Is the CCSD density matrix that of any state? CHNO₃ (SMILES O=C[N+](=O)[O-]) with C–N at 1.8 Å, (8e, 8o)

The model geometry is planar Cs, with these bond lengths in Å: C–O1 1.18; C–N 1.53; N–O2 1.21; N–O3 1.20; C–H 1.10. Angles: O1–C–N 121°, O2–N–C 115°, O3–N–C 117°, H–C–N 110°. Dihedral: O1–C–N–O2 180°. From there C–N is set to 1.8 Å, the pieces moving rigidly. H is the Coulomb Hamiltonian of 8 electrons in the 8 natural orbitals of a ¹A′ CASSCF/6-31G solution, with 15 inner orbitals (14 a′, 1 a″) kept full. This finite model is defined by its integrals in double precision, and its lower bounds say nothing about the continuum.

Orbitals (Cs labels; main atomic weights):
1 (a′): σ(N–O3); O3 2p 52%, N 2p 24%
2 (a′): σ(C–N); N 2p 45%, C 2p 24%, N 2s 10%
3 (a″): π(C–O, C–N, N–O); O1 2p 30%, O3 2p 29%, C 2p 22%
4 (a″): mixed π; O3 2p 36%, O1 2p 30%, C 2p 17%
5 (a″): π*(C–O, N–O); C 2p 27%, O1 2p 20%, N 2p 20%
6 (a″): π*(C–O, C–N, N–O); C 2p 32%, N 2p 24%, O1 2p 18%
7 (a′): σ*(C–N); C 2p 36%, N 2p 18%, C 2s 15%
8 (a′): σ*(N–O3); O3 2p 34%, N 2p 33%

The determinant Φ with occupations |22220000⟩ lies at −317.1161 hartree. E is H's lowest singlet eigenvalue, in millihartree (mEh) from there, and −E will be called the correlation energy. Which positivity conditions do the CCSD moments break, and does that take the CCSD energy below E?

Energy bounds are rounded outwards (lower ones down, upper ones up), and the Hartree–Fock, MP2, CCSD and CCSD(T) energies towards E. The bounds' gaps, and the percentages that follow, come from the printed numbers.

⟨H⟩ is linear in the one- and two-electron density matrices (the moments), so its minimum under conditions that every state obeys is a lower bound, here certified in interval arithmetic. The minimizing moments are called the optimum. With annihilators a, occupations n = a†a and their total N, ⟨B†B⟩ ≥ 0 for any linear combination B of monomials aa (D), a†a† (Q) or a†a (G). For aaa (T1) or a†aa (T2), the three-electron terms cancel in ⟨B†B + BB†⟩ ≥ 0. The moments are spin-invariant, and obey the sum rules ⟨X(N − 8)⟩ = ⟨XS_z⟩ = 0 for X = 1 or a†a.

Full CI (900 ¹A′ functions) gives a state Ψ with the leading weights |22220000⟩ 0.874, |22111100⟩ 0.037, |20220020⟩ 0.018, |22202000⟩ 0.013, |22022000⟩ 0.011, |22200200⟩ 0.0080. Ψ proves E ≤ −166.481 and is numerically exact, so a lower bound's gap to that is its own slack. MP2, CCSD (iterated from the CISD amplitudes) and CCSD(T) are floating-point values for the same H, on the restricted Hartree–Fock solution that Φ relaxes to. Its HOMO–LUMO gap is 0.65 hartree. In mEh from Φ, it lies at −2.226, MP2 at −124.924, CCSD at −164.585 and CCSD(T) at −165.878.

The CCSD moments are symmetrized matrix elements between its left (Λ) and right states. They obey the sum rules and give its energy, but since the two states differ, squares need not be positive. Like the optima, they are uncertified. In this selection, n with no arrow counts both spins, and S is an orbital's spin.
rounded mean of | Ψ | CCSD | DQG+T1+T2 | DQG
n₁ | 1.974 | 1.975 | 1.974 | 1.970
n₂ | 1.946 | 1.948 | 1.946 | 1.940
n₃ | 1.912 | 1.914 | 1.912 | 1.906
n₄ | 1.904 | 1.907 | 1.903 | 1.892
n₅ | 0.102 | 0.099 | 0.103 | 0.116
n₆ | 0.083 | 0.081 | 0.083 | 0.086
n₇ | 0.051 | 0.050 | 0.052 | 0.059
n₈ | 0.028 | 0.026 | 0.028 | 0.031
a†₇↑a†₇↓a₂↓a₂↑ | −0.141 | −0.140 | −0.141 | −0.150
a†₅↑a†₅↓a₄↓a₄↑ | −0.115 | −0.112 | −0.115 | −0.127
a†₅↑a†₅↓a₃↓a₃↑ | −0.106 | −0.104 | −0.106 | −0.109
S₅·S₆ | −0.029 | −0.030 | −0.029 | −0.031
S₃·S₄ | −0.029 | −0.030 | −0.029 | −0.034

An eigenvalue is the least value of a condition's mean square over B with coefficients of norm 1. For the CCSD moments:
condition | eigenvalue | its operator B
D | −0.00022 | 0.90 a₆↓a₆↑ − 0.30 a₇↓a₇↑ + 0.16 a₆↓a₅↑ − 0.16 a₆↑a₅↓ − 0.14 a₈↓a₈↑ + …
Q | −0.00018 | 0.68 a†₃↑a†₃↓ − 0.35 a†₂↑a†₂↓ + 0.30 a†₄↑a†₄↓ + 0.29 a†₃↑a†₄↓ − 0.29 a†₃↓a†₄↑ + …
G | −0.00025 | 0.67 a†₃↑a₆↓ + 0.60 a†₂↑a₇↓ + 0.28 a†₄↑a₅↓ + 0.23 a†₁↑a₇↓ − 0.14 a†₂↑a₈↓ + …
T1 | above −10⁻⁵ | –
T2 | −0.00078 | 0.39 n₆↓a₅↑ + 0.35 n₅↓a₅↑ + 0.25 a†₄↑a₆↑a₃↑ + 0.22 a†₃↑a₆↑a₄↑ + 0.21 a†₃↓a₆↑a₄↓ + …

CCSD violates D, for example on orbitals 3 [π(C–O, C–N, N–O)], 4 [mixed π], 5 [π*(C–O, N–O)] and 6 [π*(C–O, C–N, N–O)]. Take B₁ = a₄↑a₃↑ and B₂ = a₆↑a₅↑.
rounded mean of | Ψ | CCSD
B₁†B₁ = n₃↑n₄↑ | 0.909912 | 0.910568
B₂†B₂ = n₅↑n₆↑ | 0.002081 | 0.000006
B₁†B₂ = a†₃↑a†₄↑a₆↑a₅↑ | −0.005673 | −0.005767
In the last column the cross term's size exceeds the Cauchy–Schwarz limit √(0.910568×0.000006) = 0.002337. For B = B₁ + 100B₂, ⟨B†B⟩ = 0.910568 + 10000×0.000006 − 200×0.005767 = −0.182832, against 20.585312 in Ψ.

CCSD violates Q, for example on orbitals 3 [π(C–O, C–N, N–O)], 4 [mixed π], 5 [π*(C–O, N–O)] and 6 [π*(C–O, C–N, N–O)]. Take B₁ = a†₅↑a†₆↑ and B₂ = a†₃↑a†₄↑.
rounded mean of | Ψ | CCSD
B₁†B₁ = (1−n₅↑)(1−n₆↑) = 1 − n₅↑ − n₆↑ + n₅↑n₆↑ | 0.909709 | 0.910387
B₂†B₂ = (1−n₃↑)(1−n₄↑) = 1 − n₃↑ − n₄↑ + n₃↑n₄↑ | 0.002069 | 0.000004
B₁†B₂ = a₆↑a₅↑a†₃↑a†₄↑ = a†₃↑a†₄↑a₆↑a₅↑ | −0.005673 | −0.005767
In the last column the cross term's size exceeds the Cauchy–Schwarz limit √(0.910387×0.000004) = 0.001908. For B = B₁ + 99B₂, ⟨B†B⟩ = 0.910387 + 9801×0.000004 − 198×0.005767 = −0.192275, against 20.064724 in Ψ.

CCSD violates G, for example on orbitals 3 [π(C–O, C–N, N–O)], 4 [mixed π], 5 [π*(C–O, N–O)] and 6 [π*(C–O, C–N, N–O)]. Take B₁ = a†₃↑a₅↓ and B₂ = a†₄↑a₆↓.
rounded mean of | Ψ | CCSD
B₁†B₁ = (1−n₃↑)n₅↓ = n₅↓ − n₃↑n₅↓ | 0.022783 | 0.021064
B₂†B₂ = (1−n₄↑)n₆↓ = n₆↓ − n₄↑n₆↓ | 0.019825 | 0.018070
B₁†B₂ = a†₅↓a₃↑a†₄↑a₆↓ = −a†₄↑a†₅↓a₆↓a₃↑ | 0.019174 | 0.019527
In the last column the cross term's size exceeds the Cauchy–Schwarz limit √(0.021064×0.018070) = 0.019510. For B = 10B₁ − 11B₂, ⟨B†B⟩ = 100×0.021064 + 121×0.018070 − 220×0.019527 = −0.003070, against 0.458845 in Ψ.

The lower bounds L are:
conditions | L | gap over −E | seconds
DQ | −1238.576 | 644% | 0.1
DQG | −178.401 | 7.2% | 0.2
DQG+T1 | −170.013 | 2.1% | 0.5
DQG+T1+T2 | −167.018 | 0.32% | 4.0
Each comes with an identity ⟨H⟩ − L = a sum of squares, which holds for any moments that obey the sum rules. Split by condition, the certificates found give, in mEh:
certificate | moments | D | Q | G | T1 | T2 | rounding | ⟨H⟩ − L
DQ | Ψ | 655.258 | 416.836 | – | – | – | 0.001 | 1072.095
DQ | CCSD | 655.080 | 418.911 | – | – | – | 0.000 | 1073.991
DQG | Ψ | 1.066 | 1.300 | 9.553 | – | – | 0.001 | 11.920
DQG | CCSD | 0.979 | 1.359 | 11.478 | – | – | 0.000 | 13.816
DQG+T1 | Ψ | 0.167 | 0.170 | 2.008 | 1.187 | – | 0.000 | 3.532
DQG+T1 | CCSD | 0.050 | 0.139 | 4.001 | 1.239 | – | −0.001 | 5.428
DQG+T1+T2 | Ψ | 0.004 | 0.007 | 0.263 | 0.005 | 0.257 | 0.001 | 0.537
DQG+T1+T2 | CCSD | 0.008 | 0.007 | 0.971 | 0.010 | 1.437 | 0.000 | 2.433

CCSD is at least 1.896 mEh above E (about 1.1% of −E), although no state has its moments. CCSD(T) is at least 0.603 mEh above E (about 0.36% of −E). MP2 is at least 41.557 mEh above E (about 25% of −E).